Bazley against Temple for masses 3/2, 1 and 50 and charges −3/4, −1 and 10

In the 3D continuum (ħ = 1), three particles with masses 3/2, 1 and 50 and charges −3/4, −1 and 10 have
H = p₁²/3 + p₂²/2 + p₃²/100 + 3/(4r₁₂) − 15/(2r₁₃) − 10/r₂₃.
E is the bottom of the spectrum at zero total momentum.

Final and intermediate bounds are rounded outwards (lower ones down, upper ones up), with the masses around a fixed centre rounded up. Gaps come from the printed bounds.

1. Bazley's projection. Since p₃² = (p₁ + p₂)² = p₁²/10 − p₂²/9 + (10/9)(0.9p₁ + p₂)², the kinetic energy is at least that of masses 1.50 and 1.01 around a fixed centre. Without 3/(4r₁₂) the ground state is exp(−45r₁₃/4 − 10.1r₂₃), at −675/16 − 101/2 = −1483/16, and the next level is 2025/64 higher. That alone gives E ≥ −92.688. The bare ground state has ⟨r₁₂⟩ = 3/(45/2) + 3/20.2 − (3·(45/4)² + 7·(45/4)·10.1 + 3·10.1²)/(2·21.35³) ≤ 0.2058, so by Cauchy–Schwarz 3/(4r₁₂) is at least (3/4)/0.2058 times its projector. That lifts this one state and leaves the next level where it is.
E ≥ −1483/16 + min((3/4)/0.2058, 2025/64) ≥ −89.044. It also shows that H's second level is at least −61.047.

2. Unscreened exponents. For ψ = exp(−10.9r₁₃ − 9.8r₂₃),
Hψ/ψ = −538631/6000 − 23/(1500r₁₃) − 0.004/r₂₃ + 3/(4r₁₂) − 2.1364·cos θ, with θ the angle at 3.
1/r₁₃ has mean and standard deviation 10.9, and 1/r₂₃ has 9.8; cos θ has mean 0 and variance 1/3. These are independent. Particle 2's cloud has the potential 1/r − (9.8 + 1/r)e^(−19.6r), and ⟨1/r₁₂²⟩ = ∫k dk/((1 + k²/475.24)(1 + k²/384.16))².
⟨1/r₁₂⟩ = 10.9·9.8·(10.9² + 3·10.9·9.8 + 9.8²)/20.7³ ≈ 6.44684
⟨1/r₁₂²⟩ = 2·106.82²·214.85/22.77² − 8·106.82⁴·ln(10.9/9.8)/22.77³ ≈ 70.9721, so Var(1/r₁₂) ≈ 29.410
⟨1/(r₁₂r₁₃)⟩ = 10.9²·9.8·30.5/20.7² ≈ 82.8778, so their covariance is about 12.607
⟨1/(r₁₂r₂₃)⟩ = 9.8²·10.9·31.6/20.7² ≈ 77.2014, so their covariance is about 14.022
⟨cos θ/r₁₂⟩ = 106.82²/20.7³ ≈ 1.2865
H's mean is −538631/6000 − (23/1500)·10.9 − 0.004·9.8 + (3/4)·6.44684, between −85.144 and −85.143, so E ≤ −85.143. Its variance, about ((23/1500)·10.9)² + (0.004·9.8)² + 2.1364²/3 + (9/16)·29.410 − 0.023·12.607 − 0.006·14.022 − 3.2046·1.2865, is at most 13.60.
Temple's inequality, mean − variance/(second level − mean), gives E ≥ −85.144 − 13.60/(85.143 − 61.047) ≥ −85.709.

3. Screened exponents. For ψ = exp(−10.6r₁₃ − 9.5r₂₃),
Hψ/ψ = −2538133/30000 − 83/(375r₁₃) − 0.31/r₂₃ + 3/(4r₁₂) − 2.014·cos θ.
1/r₁₃ has mean and standard deviation 10.6, and 1/r₂₃ has 9.5.
⟨1/r₁₂⟩ = 10.6·9.5·(10.6² + 3·10.6·9.5 + 9.5²)/20.1³ ≈ 6.25869
⟨1/r₁₂²⟩ = 2·100.7²·202.61/22.11² − 8·100.7⁴·ln(10.6/9.5)/22.11³ ≈ 66.8922, so Var(1/r₁₂) ≈ 27.721
⟨1/(r₁₂r₁₃)⟩ = 10.6²·9.5·29.6/20.1² ≈ 78.2051, so their covariance is about 11.863
⟨1/(r₁₂r₂₃)⟩ = 9.5²·10.6·30.7/20.1² ≈ 72.6941, so their covariance is about 13.237
⟨cos θ/r₁₂⟩ = 100.7²/20.1³ ≈ 1.2487
H's mean is −2538133/30000 − (83/375)·10.6 − 0.31·9.5 + (3/4)·6.25869, between −85.202 and −85.201, so E ≤ −85.201. Its variance, about ((83/375)·10.6)² + (0.31·9.5)² + 2.014²/3 + (9/16)·27.721 − 0.332·11.863 − 0.465·13.237 − 3.021·1.2487, is at most 17.26.
Temple's inequality gives E ≥ −85.202 − 17.26/(85.201 − 61.047) ≥ −85.917.

4. Retuned exponents, aimed at Temple's bound. For ψ = exp(−10.8r₁₃ − 9.7r₂₃),
Hψ/ψ = −88.0323 − 0.084/r₁₃ − 0.106/r₂₃ + 3/(4r₁₂) − 2.0952·cos θ.
1/r₁₃ has mean and standard deviation 10.8, and 1/r₂₃ has 9.7.
⟨1/r₁₂⟩ = 10.8·9.7·(10.8² + 3·10.8·9.7 + 9.7²)/20.5³ ≈ 6.38413
⟨1/r₁₂²⟩ = 2·104.76²·210.73/22.55² − 8·104.76⁴·ln(10.8/9.7)/22.55³ ≈ 69.5988, so Var(1/r₁₂) ≈ 28.842
⟨1/(r₁₂r₁₃)⟩ = 10.8²·9.7·30.2/20.5² ≈ 81.3052, so their covariance is about 12.357
⟨1/(r₁₂r₂₃)⟩ = 9.7²·10.8·31.3/20.5² ≈ 75.6840, so their covariance is about 13.758
⟨cos θ/r₁₂⟩ = 104.76²/20.5³ ≈ 1.2739
H's mean is −88.0323 − 0.084·10.8 − 0.106·9.7 + (3/4)·6.38413, between −85.180 and −85.179, so E ≤ −85.179. Its variance, about (0.084·10.8)² + (0.106·9.7)² + 2.0952²/3 + (9/16)·28.842 − 0.126·12.357 − 0.159·13.758 − 3.1428·1.2739, is at most 11.82.
Temple's inequality gives E ≥ −85.180 − 11.82/(85.179 − 61.047) ≥ −85.670.

Result: −85.670 ≤ E ≤ −85.201. Relative to the trial state's total binding, 85.201, the gaps are 8.8% (no repulsion), 4.5% (Bazley), 0.60% (Temple, unscreened exponents), 0.84% (Temple, screened exponents) and 0.55% (Temple, retuned exponents). A large basis gives −85.229 (uncertified), 0.441 above the lower bound and 0.028 below the upper. By Eckart's inequality, the ground state's weight in exp(−10.6r₁₃ − 9.5r₂₃) is at least (85.201 − 61.047)/(85.670 − 61.047) ≥ 0.980.

Second case. Three particles with masses 3/2, 1 and 50 and charges −3/2, −1 and 10 have
H = p₁²/3 + p₂²/2 + p₃²/100 + 3/(2r₁₂) − 15/r₁₃ − 10/r₂₃.

1. Bazley's projection. Since p₃² = (p₁ + p₂)² = p₁²/2 − p₂² + 2((1/2)p₁ + p₂)², the kinetic energy is at least that of masses 1.48 and 1.03 around a fixed centre. Without 3/(2r₁₂) the ground state is exp(−22.2r₁₃ − 10.3r₂₃), at −333/2 − 103/2 = −218, and the next level is 309/8 higher. That alone gives E ≥ −218. The bare ground state has ⟨r₁₂⟩ = 3/44.4 + 3/20.6 − (3·22.2² + 7·22.2·10.3 + 3·10.3²)/(2·(65/2)³) ≤ 0.1638, so by Cauchy–Schwarz 3/(2r₁₂) is at least (3/2)/0.1638 times its projector.
E ≥ −218 + min((3/2)/0.1638, 309/8) = −57014/273 ≥ −208.85. It also shows that H's second level is at least −179.38.

2. Unscreened exponents. For ψ = exp(−21.8r₁₃ − 9.8r₂₃),
Hψ/ψ = −397774/1875 − 23/(750r₁₃) − 0.004/r₂₃ + 3/(2r₁₂) − 4.2728·cos θ, with θ the angle at 3.
1/r₁₃ has mean and standard deviation 21.8, and 1/r₂₃ has 9.8; cos θ has mean 0 and variance 1/3. These are independent. Particle 2's cloud has the potential 1/r − (9.8 + 1/r)e^(−19.6r), and ⟨1/r₁₂²⟩ = ∫k dk/((1 + k²/1900.96)(1 + k²/384.16))².
⟨1/r₁₂⟩ = 21.8·9.8·(21.8² + 3·21.8·9.8 + 9.8²)/31.6³ ≈ 8.207211
⟨1/r₁₂²⟩ = 2·213.64²·571.28/379.2² − 8·213.64⁴·ln(21.8/9.8)/379.2³ ≈ 118.2961, so Var(1/r₁₂) ≈ 50.938
⟨1/(r₁₂r₁₃)⟩ = 21.8²·9.8·41.4/31.6² ≈ 193.0924, so their covariance is about 14.175
⟨1/(r₁₂r₂₃)⟩ = 9.8²·21.8·53.4/31.6² ≈ 111.9633, so their covariance is about 31.533
⟨cos θ/r₁₂⟩ = 213.64²/31.6³ ≈ 1.4465
H's mean is −397774/1875 − (23/750)·21.8 − 0.004·9.8 + (3/2)·8.207211, between −200.55 and −200.54, so E ≤ −200.54. Its variance, about ((23/750)·21.8)² + (0.004·9.8)² + 4.2728²/3 + (9/4)·50.938 − 0.092·14.175 − 0.012·31.533 − 12.8184·1.4465, is at most 101.0.
Temple's inequality, mean − variance/(second level − mean), gives E ≥ −200.55 − 101.0/(200.54 − 179.38) ≥ −205.33.

3. Screened exponents. For ψ = exp(−21.7r₁₃ − 9r₂₃),
Hψ/ψ = −6089467/30000 − 149/(1500r₁₃) − 0.82/r₂₃ + 3/(2r₁₂) − 3.906·cos θ.
1/r₁₃ has mean and standard deviation 21.7, and 1/r₂₃ has 9.
⟨1/r₁₂⟩ = 21.7·9·(21.7² + 3·21.7·9 + 9²)/30.7³ ≈ 7.67979
⟨1/r₁₂²⟩ = 2·195.3²·551.89/389.89² − 8·195.3⁴·ln(21.7/9)/389.89³ ≈ 104.129, so Var(1/r₁₂) ≈ 45.150
⟨1/(r₁₂r₁₃)⟩ = 21.7²·9·39.7/30.7² ≈ 178.515, so their covariance is about 11.864
⟨1/(r₁₂r₂₃)⟩ = 9²·21.7·52.4/30.7² ≈ 97.7236, so their covariance is about 28.605
⟨cos θ/r₁₂⟩ = 195.3²/30.7³ ≈ 1.3182
H's mean is −6089467/30000 − (149/1500)·21.7 − 0.82·9 + (3/2)·7.67979, between −201.00 and −200.99, so E ≤ −200.99. Its variance, about ((149/1500)·21.7)² + (0.82·9)² + 3.906²/3 + (9/4)·45.150 − 0.298·11.864 − 2.46·28.605 − 11.718·1.3182, is at most 76.44.
Temple's inequality gives E ≥ −201.00 − 76.44/(200.99 − 179.38) ≥ −204.54.

4. Retuned exponents, aimed at Temple's bound. For ψ = exp(−21.8r₁₃ − 9.3r₂₃),
Hψ/ψ = −6218269/30000 − 23/(750r₁₃) − 0.514/r₂₃ + 3/(2r₁₂) − 4.0548·cos θ.
1/r₁₃ has mean and standard deviation 21.8, and 1/r₂₃ has 9.3.
⟨1/r₁₂⟩ = 21.8·9.3·(21.8² + 3·21.8·9.3 + 9.3²)/31.1³ ≈ 7.885434
⟨1/r₁₂²⟩ = 2·202.74²·561.73/388.75² − 8·202.74⁴·ln(21.8/9.3)/388.75³ ≈ 109.5744, so Var(1/r₁₂) ≈ 47.394
⟨1/(r₁₂r₁₃)⟩ = 21.8²·9.3·40.4/31.1² ≈ 184.6106, so their covariance is about 12.708
⟨1/(r₁₂r₂₃)⟩ = 9.3²·21.8·52.9/31.1² ≈ 103.1234, so their covariance is about 29.789
⟨cos θ/r₁₂⟩ = 202.74²/31.1³ ≈ 1.3665
H's mean is −6218269/30000 − (23/750)·21.8 − 0.514·9.3 + (3/2)·7.885434, between −200.90 and −200.89, so E ≤ −200.89. Its variance, about ((23/750)·21.8)² + (0.514·9.3)² + 4.0548²/3 + (9/4)·47.394 − 0.092·12.708 − 1.542·29.789 − 12.1644·1.3665, is at most 71.69.
Temple's inequality gives E ≥ −200.90 − 71.69/(200.89 − 179.38) ≥ −204.24.

Result: −204.24 ≤ E ≤ −200.99. Relative to the trial state's total binding, 200.99, the gaps are 8.5% (no repulsion), 3.9% (Bazley), 2.2% (Temple, unscreened exponents), 1.8% (Temple, screened exponents) and 1.6% (Temple, retuned exponents). A large basis gives −201.08 (uncertified). By Eckart's inequality, the ground state's weight in exp(−21.7r₁₃ − 9r₂₃) is at least (200.99 − 179.38)/(204.24 − 179.38) ≥ 0.86.